Bounds on the magnetization curve of the mixed-spin (1/2, 1) Heisenberg antiferromagnet on a modulated simple cubic lattice, J = (1, 2/3, 1/2)

Spins 1/2 (A and B sites) and 1 (C sites) sit on an infinite simple cubic lattice with a periodic pattern of couplings. Its 3D cell has five sites (A1, A2, B, C1, C2), and B(−1,0,0) is B shifted by (−1,0,0) cells. Each cell's 15 bonds form three symmetry classes:
class 1, J₁ = 1: A1–B, A1–B(−1,0,0), A1–B(0,−1,0), A2–B, A2–B(0,−1,0), A2–B(1,−1,0) (making sheets)
class 2, J₂ = 2/3: A1–C1, A1–C1(−1,0,0), A1–C1(−1,1,0), A2–C2(0,0,1), A2–C2(1,0,1), A2–C2(1,−1,1) (making sheets)
class 3, J₃ = 1/2: C1–C2, C1–C2(0,−1,0), C1–C2(1,−1,0) (making sheets)
H = Σ J Sᵢ·Sⱼ − h Σ Sᶻᵢ counts each bond once, with ħ = 1. Bound the ground-state energy per site e at every h ≥ 0, and the field h* at which all spins become polarized.

Decimal bounds and ranges are rounded outwards (lower ends down, upper ends up). Gaps come from the rounded bounds.

Let c₁, c₂, c₃ be the mean of ⟨S·S⟩ over each class, and m that of ⟨Sᶻ⟩, which by site letter is m = (2/5)m(A) + (1/5)m(B) + (2/5)m(C). Then e = (6/5)c₁ + (4/5)c₂ + (3/10)c₃ − hm. A piece with total spin T has Tᶻ ≤ T, so any rising line under its levels, plotted against T, is an operator inequality in Tᶻ. Averaged over the piece's symmetry copies, it holds for these means in any state. S₁, S₂, … are a piece's spins as listed, and a sum of spins shares its letter with its quantum number.

The bond A1–B has levels −3/4, 1/4 at T = 0, 1, so c₁ ≥ max[−3/4, m(A) + m(B) − 3/4].
The bond A1–C1 has levels −1, 1/2 at T = 1/2, 3/2, so c₂ ≥ max[−1, (3/2)m(A) + (3/2)m(C) − 7/4].
The bond C1–C2 has levels −2, −1, 1 at T = 0, 1, 2, so c₃ ≥ max[−2, 2m(C) − 2, 4m(C) − 3].
(a) On the six-arm star {A1, B, B(−1,0,0), B(0,−1,0), C1, C1(−1,0,0), C1(−1,1,0)}, K = S₂+…+S₇ and T = S₁+K give S₁·K = (1/2)T(T+1) − (1/2)K(K+1) − 3/8. Its lowest level for each T is −3/4, −5/4, −7/4, −9/4, −11/4, 9/4 at T = 0, 1, 2, 3, 4, 5, and Tᶻ averages to m(A) + 3m(B) + 3m(C). So
  3c₁ + 3c₂ ≥ max[−11/4, 5m(A) + 15m(B) + 15m(C) − 91/4].
(b) On the six-arm star {B, A1, A2, A1(1,0,0), A1(0,1,0), A2(0,1,0), A2(−1,1,0)}, K = S₂+…+S₇ and T = S₁+K give S₁·K = (1/2)T(T+1) − (1/2)K(K+1) − 3/8. Its lowest level for each T is −1, −3/2, −2, 3/2 at T = 1/2, 3/2, 5/2, 7/2, and Tᶻ averages to 6m(A) + m(B). So
  6c₁ ≥ max[−2, 21m(A) + (7/2)m(B) − 43/4].
(c) On the square {A1, C2, C1, C1(−1,1,0)} (opposite corners first), K = S₁+S₂, L = S₃+S₄ and T = K+L give K·L = (1/2)T(T+1) − (1/2)L(L+1) − (1/2)K(K+1). Its lowest level for each T is −9/2, −3, −1/2, 3 at T = 1/2, 3/2, 5/2, 7/2, and Tᶻ averages to m(A) + 3m(C). So
  2c₂ + 2c₃ ≥ max[−9/2, (3/2)m(A) + (9/2)m(C) − 21/4, (5/2)m(A) + (15/2)m(C) − 27/4, (7/2)m(A) + (21/2)m(C) − 37/4].
(d) On the square {A1, A1(1,0,0), B, C1} (opposite corners first), K = S₁+S₂, L = S₃+S₄ and T = K+L give K·L = (1/2)T(T+1) − (1/2)L(L+1) − (1/2)K(K+1). Its lowest level for each T is −5/2, −1, 3/2 at T = 1/2, 3/2, 5/2, and Tᶻ averages to 2m(A) + m(B) + m(C). So
  2c₁ + 2c₂ ≥ max[−5/2, 3m(A) + (3/2)m(B) + (3/2)m(C) − 13/4, 5m(A) + (5/2)m(B) + (5/2)m(C) − 19/4].

Minimizing e under these, with c₁ ≤ 1/4, c₂ ≤ 1/2, c₃ ≤ 1, |m(A)| ≤ 1/2, |m(B)| ≤ 1/2 and |m(C)| ≤ 1, gives a broken line:
h | optimal c₁, c₂, c₃ | optimal m(A), m(B), m(C) | e ≥
0 to 27/16 | −1/3, −7/12, −5/3 | 5/12, 0, 1/36 | −41/30 − (8/45)h
27/16 to 9/4 | −1/3, −7/12, −71/48 | 5/12, 0, 1/9 | −629/480 − (19/90)h
9/4 to 15/4 | −1/3, −7/12, −11/12 | 1/24, 3/8, 35/72 | −137/120 − (103/360)h
15/4 to 21/4 | −1/3, −5/24, −1/24 | 7/24, 1/8, 53/72 | −139/240 − (157/360)h
21/4 to 6 | −1/3, −5/24, 1/18 | 19/72, 11/72, 55/72 | −11/20 − (53/120)h
above 6 | 1/4, 1/2, 1 | 1/2, 1/2, 1 | 1 − (7/10)h
As e is concave in h, and its slope is at least −7/10, only the corners need proof, each by a positive combination of the inequalities. For example:
  h = 0: e = (1/2)(c₁ + c₂) + (7/10)c₁ + (3/10)(c₂ + c₃) ≥ −11/24 − 7/30 − 27/40 = −41/30
  h = 15/4: e = (3/8)(c₁ − m(A) − m(B)) + (13/40)c₁ + (3/40)(4c₂ + 4c₃ − 5m(A) − 15m(C)) + (1/8)(4c₁ + 4c₂ − 6m(A) − 3m(B) − 3m(C)) ≥ −9/32 − 13/120 − 81/80 − 13/16 = −1063/480
  h = 6: e = (6/5)(c₁ − m(A) − m(B)) + (2/5)(2c₂ − 3m(A) − 3m(C)) + (3/10)(c₃ − 4m(C)) ≥ −9/10 − 7/5 − 9/10 = −16/5

Trial states give upper bounds. In the cone state the spins have azimuth 0° at A1, 0° at A2, 180° at B, 180° at C1, 0° at C2, advancing by 0°, 0° and 180° per cell along the axes, and one polar angle θ. So e ≤ −sin²θ + cos²θ − (7/10)h cos θ, which is least at cos θ = (7/40)h, up to 1.
State 1 has all spins up: c₁ = 1/4, c₂ = 1/2, c₃ = 1 and m = 7/10, so e ≤ 1 − (7/10)h.

The pieces are added one at a time below. Gaps are relative to 1.000, the size of the trial energy at h = 0. The last column is what the inequalities allow once e is at most the trial energy, before that is rounded.
h | e ≥ from bonds | with (a) | with (b) | with (c) | with (d) | e ≤ | gap | m over its saturated value
0 | −2.300 | −1.634 | −1.467 | −1.367 | −1.367 | −1.000 (cone) | 37% | ≤ 0.47
1 | −2.400 | −1.734 | −1.634 | −1.545 | −1.545 | −1.061 (cone) | 48% | ≤ 0.60
2 | −2.500 | −1.934 | −1.873 | −1.764 | −1.733 | −1.245 (cone) | 49% | ≤ 0.70
3 | −2.600 | −2.250 | −2.184 | −2.075 | −2.000 | −1.551 (cone) | 45% | 0.08 to 0.79
4 | −2.800 | −2.567 | −2.523 | −2.408 | −2.324 | −1.980 (cone) | 34% | 0.21 to 0.88
5 | −3.000 | −2.884 | −2.862 | −2.804 | −2.760 | −2.531 (cone) | 23% | 0.38 to 0.96

Above h = 6 the lower bound equals the polarized state's energy, so h* ≤ 6. The cone is lower than that state up to h = 40/7. Small tilts εu, with u = 2, 2, −2, −1, 1 on A1, A2, B, C1, C2 and reversed with each step along the third axis, do better. As Σ(uᵢ − uⱼ)² is 96, 54 and 12 by class, they change a cell's energy by ε²/2 times hΣSᵢuᵢ² − ΣJSᵢSⱼ(uᵢ − uⱼ)² = 8h − 48, which is negative for h < 6. So h* = 6 exactly.